Free energy of the Ising ferromagnet on the edge-decorated honeycomb lattice with two types of bond

The infinite edge-decorated honeycomb lattice has sites A to E in each cell (x,y). With a bare letter meaning cell 0, the bonds of type 1 are the translates of A–B, A–C, B–D(−1,0) and C–D; those of type 2 are the translates of A–E(0,−1) and D–E. Each site has a spin + or −, and δᵢⱼ is 1 for equal spins and 0 otherwise. The Boltzmann weight has a factor 10^δᵢⱼ for each bond of type 1 and 3^δᵢⱼ for each bond of type 2. Up to a shift of the energy's zero, that is H = −ΣJσᵢσⱼ with βJ₁ = 1.151 and βJ₂ = 0.549. Z sums these weights on a box of N sites with free boundaries. Bound p = lim (ln Z)/N, which is −βf per site.

Bounds are rounded outwards (lower ones down, upper ones up). Gaps and percentages come from the printed numbers.

Give the states +, − independent probabilities (1/178, 177/178) on A and D; (1/86, 85/86) on B and C; (1/10, 9/10) on E. By Gibbs–Bogoliubov, p is at least any state's entropy plus its mean log weight, here 0.10424 + 0.78631 ln 10 + 0.35820 ln 3, so p ≥ 2.3083.

Order the sites by y, then x, then letter, and write the weight as a product of one factor W per site, which depends on that site and on a few earlier ones, its shield. Summing over the last site turns its W into a number R(shield), and so on backwards, so each site multiplies Z by between min R and max R. Moving a positive factor from some sites in one W to their translates in another leaves p unchanged, and can make R more even. Each site is numbered 0, and its shield 1, 2, … is the first k of its list, but always includes those before the semicolon, with which it interacts.
A: E(0,−1); D(−1,0), E(1,−1), E(−1,0), E(2,−1), E(−2,0), E(3,−1), E(−3,0), E(4,−1), E(−4,0)
B: A, D(−1,0);
C: A; E(1,−1), E(−1,0), E(2,−1), E(−2,0), E(3,−1), E(−3,0), E(4,−1), E(−4,0), E(5,−1)
D: C; E(1,−1), E(−1,0), E(2,−1), E(−2,0), E(3,−1), E(−3,0), E(4,−1), E(−4,0), E(5,−1)
E: D; E(−1,0), E(2,−1), E(1,−1), E(−2,0), E(3,−1), E(−3,0), E(4,−1), E(−4,0), E(5,−1)
Shield states are listed up to reversing all spins.

With nothing moved, only the sites that interact with site 0 matter.
A: W = 3^δ₀₁, and R = 3 + 1 = 4 always.
B: W = 10^(δ₀₁ + δ₀₂), so R(++) = 100 + 1 = 101, R(+−) = 2×10 = 20.
C: W = 10^δ₀₁, and R = 10 + 1 = 11 always.
D: W = 10^δ₀₁, and R = 10 + 1 = 11 always.
E: W = 3^δ₀₁, and R = 3 + 1 = 4 always.
Hence 4 × 20 × 11 × 11 × 4 ≤ e^(5p) ≤ 4 × 101 × 11 × 11 × 4, and 2.112 ≤ p ≤ 2.437.

At k = 2, move factors from 1,2 of A to 2,0 of D; 1,2 of B to 0,2 of A and 1,2 of D to 0,2 of C.
A: W = 3^δ₀₁ · (1/2)^δ₁₂ · 5^δ₀₂, and R = 15/2 + 1/2 = 8 always.
B: W = 10^(δ₀₁ + δ₀₂) · (1/5)^δ₁₂, so R(++) = 20 + 1/5 = 101/5, R(+−) = 2×10 = 20.
C: W = 10^δ₀₁ · (5/3)^δ₀₂, so R(++) = 50/3 + 1 = 53/3, R(+−) = 10 + 5/3 = 35/3.
D: W = 10^δ₀₁ · 2^δ₀₂ · (3/5)^δ₁₂, so R(++) = 12 + 3/5 = 63/5, R(+−) = 10 + 2 = 12.
E: W = 3^δ₀₁, and R = 3 + 1 = 4 always.
Hence 8 × 20 × 35/3 × 12 × 4 ≤ e^(5p) ≤ 8 × 101/5 × 53/3 × 63/5 × 4, and 2.280 ≤ p ≤ 2.376.

At k = 3, move factors from 1,2 of A to 2,0 of D; 1,3 of A to 2,0 of E; 1,2 of B to 0,2 of A; 1,2 of C to 0,3 of A and 1,2 of D to 0,2 of C.
A: W = 3^δ₀₁ · (28/55)^δ₁₂ · (20/23)^δ₁₃ · (71/14)^δ₀₂ · (14/9)^δ₀₃, so R(+++) = 7952/759 + 112/253 = 8288/759, R(++−) = 426/55 + 392/495 = 4226/495, R(+−+) = 280/69 + 710/161 = 4090/483, R(+−−) = 3 + 71/9 = 98/9.
B: W = 10^(δ₀₁ + δ₀₂) · (14/71)^δ₁₂, so R(++) = 1400/71 + 14/71 = 1414/71, R(+−) = 2×10 = 20.
C: W = 10^δ₀₁ · (9/14)^δ₁₂ · (19/11)^δ₀₂, so R(+++) = R(++−) = 855/77 + 9/14 = 1809/154, R(+−+) = R(+−−) = 10 + 19/11 = 129/11.
D: W = 10^δ₀₁ · (55/28)^δ₀₂ · (11/19)^δ₁₂, so R(+++) = R(++−) = 3025/266 + 11/19 = 3179/266, R(+−+) = R(+−−) = 10 + 55/28 = 335/28.
E: W = 3^δ₀₁ · (23/20)^δ₀₂, so R(+++) = R(++−) = 69/20 + 1 = 89/20, R(+−+) = R(+−−) = 3 + 23/20 = 83/20.
Hence 4090/483 × 1414/71 × 129/11 × 3179/266 × 83/20 ≤ e^(5p) ≤ 8288/759 × 20 × 1809/154 × 335/28 × 89/20, and 2.298 ≤ p ≤ 2.365.

At k = 5, move factors from 1,2 of A to 2,0 of D; 2,3 of A to 0,4 of D; 1,3 of A to 2,0 of E; 1,2 of B to 0,2 of A; 1,2 of C to 0,3 of A; 1,4 of C to 0,5 of A; 1,2 of D to 0,2 of C and 1,4 of D to 0,4 of C.
A: W = 3^δ₀₁ · (10/19)^δ₁₂ · (13/16)^δ₂₃ · (22/25)^δ₁₃ · 5^δ₀₂ · (28/19)^δ₀₃ · (10/9)^δ₀₅, so R(+++++) = R(+++−+) = 9.243 + 0.376 = 9.619, R(++++−) = R(+++−−) = 8.737, R(++−++) = R(++−−+) = 9.548, R(++−+−) = R(++−−−) = 8.757, R(+−+++) = R(+−+−+) = 8.723, R(+−++−) = R(+−+−−) = 8.779, R(+−−++) = R(+−−−+) = 2.708 + 5.987 = 8.695, R(+−−+−) = R(+−−−−) = 9.090.
B: W = 10^(δ₀₁ + δ₀₂) · (1/5)^δ₁₂, so R(++) = 20 + 1/5 = 101/5, R(+−) = 2×10 = 20.
C: W = 10^δ₀₁ · (19/28)^δ₁₂ · (9/10)^δ₁₄ · (23/14)^δ₀₂ · (15/13)^δ₀₄, so R(+++−+) = R(+++−−) = R(++−−+) = R(++−−−) = 11.15 + 0.78 = 11.93, R(+−+++) = R(+−++−) = R(+−−++) = R(+−−+−) = 10.38 + 1.48 = 11.86, R(+−+−+) = R(+−+−−) = R(+−−−+) = R(+−−−−) = 10.00 + 1.90 = 11.90, and otherwise R = 12.19.
D: W = 10^δ₀₁ · (19/10)^δ₀₂ · (16/13)^δ₀₄ · (14/23)^δ₁₂ · (13/15)^δ₁₄, so R(+++−+) = R(+++−−) = R(++−−+) = R(++−−−) = 266/23 + 224/299 = 3682/299, R(+−+++) = R(+−++−) = R(+−−++) = R(+−−+−) = 32/3 + 247/150 = 1847/150, R(+−+−+) = R(+−+−−) = R(+−−−+) = R(+−−−−) = 10 + 152/65 = 802/65, and otherwise R = 4438/345.
E: W = 3^δ₀₁ · (25/22)^δ₀₂, so R(+−+++) = R(+−++−) = R(+−+−+) = R(+−+−−) = R(+−−++) = R(+−−+−) = R(+−−−+) = R(+−−−−) = 3 + 25/22 = 91/22, and otherwise R = 97/22.
Hence, rounding outwards, 8.695 × 20 × 11.86 × 1847/150 × 91/22 ≤ e^(5p) ≤ 9.620 × 101/5 × 12.19 × 4438/345 × 97/22, and 2.312 ≤ p ≤ 2.362.

Next, arbitrary moved factors are optimized for each side separately, the lower one by a local search. The upper bound is then the Markov entropy decomposition, which replaces the entropy per site by that of a site given its shield. Gaps are relative to Δ = p − 1.8339, the gain over uniformly random states, which is 0.504 at the midpoint of the best bounds.
k | shield states | p ≥ | p ≤ | gap/Δ | time
1 | 6 | 2.318 | 2.437 | 24% | 0.2 s
2 | 10 | 2.326 | 2.375 | 9.7% | 0.2 s
3 | 18 | 2.328 | 2.357 | 5.8% | 0.3 s
4 | 34 | 2.330 | 2.349 | 3.8% | 0.3 s
6 | 130 | 2.331 | 2.343 | 2.4% | 0.5 s
8 | 514 | 2.3347 | 2.3401 | 1.1% | 2 s
10 | 2,050 | 2.3361 | 2.3389 | 0.56% | 7 s

The Bethe approximation, 2.3342, lies 0.38% of Δ below the best lower bound. At k = 8, the upper bound is 2.437 with nothing moved, no better with one-site factors, 2.3416 with pairs, no better with triples and 2.3401 with four-site factors, as with all factors.

The local distribution that attains the k = 10 upper bound has, uncertified, ⟨δᵢⱼ⟩ = 0.924 on type 1 and ⟨δᵢⱼ⟩ = 0.782 on type 2, against 0.983 and 0.896 in the product state. With the weight 3^(δᵢⱼ) changed to w^(δᵢⱼ), w = 12/5 gives p ≤ 2.2716 and w = 15/4 gives p ≤ 2.4112. As p is convex in ln w, with slope (2/5)⟨δᵢⱼ⟩ on type 2, chords to p ≥ 2.3361 prove 0.72 ≤ ⟨δᵢⱼ⟩ ≤ 0.85, averaged over bonds of type 2.